Flux 0 or π in the spinless t–V model on a chain with triangles and four sites per cell

Spinless fermions move on an infinite one-dimensional lattice with sites A, B, C and D in each cell. Each cell's bonds, with the far end's cell offset in brackets, are of three types:
  α: A–C, A–D, C–A(1), D–A(1)
  β: B–C, B–D
  γ: C–D
Coordination numbers are 4 for A, C and D, and 2 for B.

  H = Σ_bonds [−t T_ij + V n_i n_j],

with T_ij = c†_i c_j + h.c. and n_i = c†_i c_i. Here t = 1 and V = 2. In a second model t has the opposite sign on C–D, in every cell. Which has the lower ground-state energy per site e, at n = 1/8, 1/4, 1/2, 5/8 and 3/4 fermions per site?

Bounds are rounded outwards (lower ones down, upper ones up). Gaps come from the printed numbers.

Only the product of signs around a ring matters. The mean diagonal element of the k-th power of the matrix −t_ij sums closed walks of k steps. For k = 2 to 5 it is 3.5, −4.5, 28.5 and −62.5 in the first model, and 3.5, 4.5, 28.5 and 62.5 in the second, so rings of three sites tell them apart.

Lower bounds come from Anderson's argument. In a symmetry-averaged state equivalent terms have equal means, so one cell of H − μ Σ n_i has the same mean as any cluster operator h with the same total coefficient for each type of term. That mean is at least the lowest level of h over all particle numbers. The equivalent sites are C ~ D. In the second model the symmetries may change signs of c, so within a type a hopping on a reversed bond counts with a minus sign. The coefficients are optimized on the sites A0 B0 C0 D0 A1 C1, and then on A0 B0 C0 D0 A1 B1 C1 D1 A2 B2 C2 D2 A3, there with T_ij and n_i n_j allowed on further pairs, in 2 s a point. Sites are named by position, so B1 is site B of cell 1. Upper bounds are from matrix-product states of bond dimension up to 56. The gap between the two is given relative to the energy that the upper bound gains over uncorrelated sites, filled at random.

For the first model at n = 1/2, with sites numbered from 1 as listed, the coefficients on six sites, at μ = 1.44, round to
  h = −2(T_13 + T_14)/2 − 2(T_35 + T_45)/2 − 2(T_23 + T_24)/2 − T_34 + 4(n_1 n_3 + n_1 n_4)/2 + 4(n_3 n_5 + n_4 n_5)/2 + 4(n_2 n_3 + n_2 n_4)/2 + 2 n_3 n_4 − 0.72 n_1 − 0.72 n_5 − 1.44 n_2 − 2.88(n_3 + n_4)/2.
With 0, 1, 2, … fermions the lowest levels are about 0.00, −4.27, −4.381, −4.382, −4.382, 0.68, 8.24. The proved minimum gives e ≥ [−4.3820 + 1.44 × 2]/4 = −0.3755.

For the second, the coefficients on six sites, at μ = 0.81, round to
  h = −1.97(T_13 + T_14)/2 − 2.03(T_35 + T_45)/2 − 2(T_23 + T_24)/2 + T_34 + 4.19(n_1 n_3 + n_1 n_4)/2 + 3.81(n_3 n_5 + n_4 n_5)/2 + 4(n_2 n_3 + n_2 n_4)/2 + 2 n_3 n_4 − 0.42 n_1 − 0.39 n_5 − 0.81 n_2 − 1.62(n_3 + n_4)/2.
The levels are about 0.00, −2.662, −2.662, −2.661, −2.661, 1.53, 10.76. The proved minimum gives e ≥ [−2.6622 + 0.81 × 2]/4 ≥ −0.2606. A separate certificate, not shown, has less rounded coefficients, and its own minimum over all particle numbers gives −0.2602.

The table's other lower bounds, including all those on 13 sites, come from separate certificates that are not shown. Unless stated otherwise, what follows uses the better lower bound in each row.
n | model | lower bound, 6 sites | lower bound, 13 sites | upper bound | uncorrelated sites | gap
1/8 | first | −0.4628 | −0.4342 | −0.4260 | 0.0547 | 1.7%
1/8 | second | −0.3378 | −0.3093 | −0.3011 | 0.0547 | 2.3%
1/4 | first | −0.6925 | −0.6768 | −0.6761 | 0.2188 | 0.078%
1/4 | second | −0.4499 | −0.4333 | −0.4324 | 0.2188 | 0.14%
1/2 | first | −0.3755 | −0.3509 | −0.3497 | 0.8750 | 0.098%
1/2 | second | −0.2602 | −0.2497 | −0.1009 | 0.8750 | 15%
5/8 | first | 0.2891 | 0.3322 | 0.3414 | 1.3672 | 0.90%
5/8 | second | 0.2736 | 0.3231 | 0.3411 | 1.3672 | 1.8%
3/4 | first | 1.1621 | 1.2075 | 1.2301 | 1.9688 | 3.1%
3/4 | second | 0.9023 | 0.9328 | 0.9346 | 1.9688 | 0.17%

The second energy minus the first lies, at
  n = 1/8: between −0.3093 + 0.4260 = 0.1167 and −0.3011 + 0.4342 = 0.1331, so the first model is lower.
  n = 1/4: between −0.4333 + 0.6761 = 0.2428 and −0.4324 + 0.6768 = 0.2444, so the first model is lower.
  n = 1/2: between −0.2497 + 0.3497 = 0.1 and −0.1009 + 0.3509 = 0.25, so the first model is lower.
  n = 5/8: between 0.3231 − 0.3414 = −0.0183 and 0.3411 − 0.3322 = 0.0089, so these bounds do not decide. The trial energies differ by −0.0003.
  n = 3/4: between 0.9328 − 1.2301 = −0.2973 and 0.9346 − 1.2075 = −0.2729, so the second model is lower.
The 6-site bounds already decide n = 1/8, 1/4, 1/2 and 3/4. By continuity the two energies cross between n = 1/2 and 3/4.